Casimir bounds for a Heisenberg magnet in a field on an infinite decorated chain of three sites per cell

Site i has spin sᵢ and spin vector Sᵢ (ħ = 1). H is the sum of h over all shifts of the site numbers by multiples of 3. Enclose the ground-state energy per cell, e₀, for
  h = 2S₁·S₂ + S₂·S₃ + 2S₂·S₄ + 3S₂·S₅ + 2S₃·S₅ − 5(S₁ᶻ + S₂ᶻ + S₃ᶻ), with all spins 1/2

Bounds are rounded outwards (lower ones down, upper ones up). Percentages come from the rounded numbers as printed.

Giving each term its own lowest eigenvalue, e₀ ≥ −15. Larger blocks can do better, and the addition of angular momenta solves some of them. Translates of a term count as the same term.

If the spins of two groups of sites add up to p ≥ q, the scalar product of their spin vectors is at least −q(p + 1). Two groups of sites whose spins add up to p and q have, at total spin S, a scalar product of at least [S(S+1) − p(p+1) − q(q+1)]/2. When a block's field μ equals one of its allowed values of S, S(S+1)/2 − μS is least there. Allowing single bonds to take shares of the field, write h as the sum of the left sides in
  −S₁ᶻ ≥ −1/2
  4(−S₃ᶻ) ≥ −2
  2[S₄·S₂ − (S₂ + S₄)ᶻ] ≥ 2[(2 − 2·(3/4))/2 − 1] = −3/2
  2[S₁·S₂ − (S₁ + S₂)ᶻ] ≥ −3/2
  3S₅·S₂ ≥ −3·(1/2)·(3/2) = −9/4
  S₅·S₃ ≥ −(1/2)·(3/2) = −3/4
  S₅·S₃ − (S₃ + S₅)ᶻ ≥ (2 − 2·(3/4))/2 − 1 = −3/4
  S₂·S₃ ≥ −3/4
The shared terms add up: −1 − 2 − 2 = −5 for S₁ᶻ; −4 − 1 = −5 for S₃ᶻ; −2 − 2 − 1 = −5 for S₂ᶻ; 1 + 1 = 2 for S₃·S₅. So e₀ ≥ −10.

Allowing stars (a site with some of its neighbours), write h as the sum of the left sides in
  (1/4)[S₅·S₂ − (S₂ + S₅)ᶻ] ≥ (1/4)[(2 − 2·(3/4))/2 − 1] = −3/16
  (23/24)S₅·(S₂ + S₈) ≥ −(23/24)·(1/2)·2 = −23/24
  (5/4)[S₅·(S₃ + S₄) − (3/2)(S₃ + S₄ + S₅)ᶻ] ≥ (5/4)[(15/4 − 3/4 − 2)/2 − 9/4] = −35/16
  (1/4)[S₅·(S₃ + S₇) − (3/2)(S₃ + S₅ + S₇)ᶻ] ≥ (1/4)[(15/4 − 3/4 − 2)/2 − 9/4] = −7/16
  (1/3)[S₂·(S₁ + S₄) − (3/2)(S₁ + S₂ + S₄)ᶻ] ≥ (1/3)[(15/4 − 3/4 − 2)/2 − 9/4] = −7/12
  (1/2)[S₂·(S₃ + S₄) − (3/2)(S₂ + S₃ + S₄)ᶻ] ≥ (1/2)[(15/4 − 3/4 − 2)/2 − 9/4] = −7/8
  (1/2)[S₅·(S₃ + S₆ + S₇) − 2(S₃ + S₅ + S₆ + S₇)ᶻ] ≥ (1/2)[(6 − 3/4 − 15/4)/2 − 4] = −13/8
  (5/12)S₅·(S₂ + S₄ + S₇ + S₈) ≥ −(5/12)·(1/2)·3 = −5/8
Here 1/4 + (23/24)·2 + (5/12)·2 = 3 for S₂·S₅; −(1/4)·2 − (5/4)·(3/2) − (1/4)·(3/2) − (1/3)·(3/2) − (1/2)·(3/2) − (1/2)·2 = −5 for S₂ᶻ; 5/4 + 1/4 + 1/2 = 2 for S₃·S₅; 5/4 + 1/3 + 5/12 = 2 for S₁·S₂; −(5/4)·(3/2) − (1/4)·(3/2) − (1/2)·(3/2) − (1/2)·4 = −5 for S₃ᶻ; −(5/4)·(3/2) − (1/4)·(3/2) − (1/3)·3 − (1/2)·(3/2) − (1/2)·2 = −5 for S₁ᶻ; 1/4 + 1/3 + 1/2 + 1/2 + 5/12 = 2 for S₂·S₄; 1/2 + 1/2 = 1 for S₂·S₃. So e₀ ≥ −359/48 ≥ −7.4792.

Over all pairs of a group with total spin S, Σ Sᵢ·Sⱼ = [S(S+1) − Σ sᵢ(sᵢ+1)]/2. Allowing fully connected groups, write h as the sum of the left sides in
  (1/2)(−S₃ᶻ) ≥ −1/4
  (4/5)S₅·(S₂ + S₈) ≥ −(4/5)·(1/2)·2 = −4/5
  (1/5)[S₅·(S₃ + S₄ + S₆) − 2(S₃ + S₄ + S₅ + S₆)ᶻ] ≥ (1/5)[(6 − 3/4 − 15/4)/2 − 4] = −13/20
  S₅·(S₃ + S₄ + S₇) − 2(S₃ + S₄ + S₅ + S₇)ᶻ ≥ (6 − 3/4 − 15/4)/2 − 4 = −13/4
  (1/5)[S₅·(S₃ + S₆ + S₇) − 2(S₃ + S₅ + S₆ + S₇)ᶻ] ≥ −13/20
  (3/5)[S₂·S₃ + S₂·S₅ + S₃·S₅ − (3/2)(S₂ + S₃ + S₅)ᶻ] ≥ (3/5)[(15/4 − 3·(3/4))/2 − 9/4] = −9/10
  (2/3)[S₂·S₄ + S₂·S₅ + S₄·S₅] ≥ (2/3)(3/4 − 3·(3/4))/2 = −1/2
  (2/15)[S₂·S₄ + S₂·S₅ + S₄·S₅ − (3/2)(S₂ + S₄ + S₅)ᶻ] ≥ (2/15)[(15/4 − 3·(3/4))/2 − 9/4] = −1/5
Here −1/2 − (1/5)·4 − 1·2 − (1/5)·4 − (3/5)·(3/2) = −5 for S₃ᶻ; (4/5)·2 + 3/5 + 2/3 + 2/15 = 3 for S₂·S₅; 1/5 + 1 + 1/5 + 3/5 = 2 for S₃·S₅; 1/5 + 1 + 2/3 + 2/15 = 2 for S₁·S₂; 1/5 + 1/5 + 3/5 = 1 for S₂·S₃; −(1/5)·2 − 1·2 − (1/5)·2 − (3/5)·3 − (2/15)·3 = −5 for S₂ᶻ; −(1/5)·2 − 1·4 − (1/5)·2 − (2/15)·(3/2) = −5 for S₁ᶻ; 1 + 1/5 + 2/3 + 2/15 = 2 for S₂·S₄. So e₀ ≥ −36/5 = −7.2. Allowing bipartite blocks (two groups with every bond between them) gains nothing.

For an upper bound, take the state, repeated every six sites, with
  S₅ + S₆ + S₇ + S₉ + S₁₀ (spin 5/2) and S₈ coupled to spin 2 up, with scalar product −7/4 and ⟨S₅ᶻ⟩ = ⟨S₆ᶻ⟩ = ⟨S₇ᶻ⟩ = ⟨S₉ᶻ⟩ = ⟨S₁₀ᶻ⟩ = 7/15, ⟨S₈ᶻ⟩ = −1/3
In a group of sites at its largest spin p, Sᵢ acts as sᵢ/p times the group's spin, and an inner bond gives sᵢsⱼ. The moments follow from a rule: if spins p and q are coupled to total spin S with Sᶻ = S, the first has the mean z component [S(S+1) + p(p+1) − q(q+1)]/(2S + 2). A bond between separate factors of the state gives ⟨Sᵢᶻ⟩⟨Sⱼᶻ⟩. Two cells give e₀ ≤ [2·(−7/20) − 7/20 + 2·(−7/20) + 3·(−1/3)·(7/15) + 2·(7/15)·(7/15) + 2·(7/15)·(7/15) + 1/4 + 2·(1/4) + 3·(−7/20) + 2·(−7/20) − 5·2]/2 ≤ −6.1727.

Hence −7.2 ≤ e₀ ≤ −6.1727, a gap of 17% of the trial energy's depth below the spectrum's mean (at 0). A ring of 12 sites gives −6.582 (uncertified).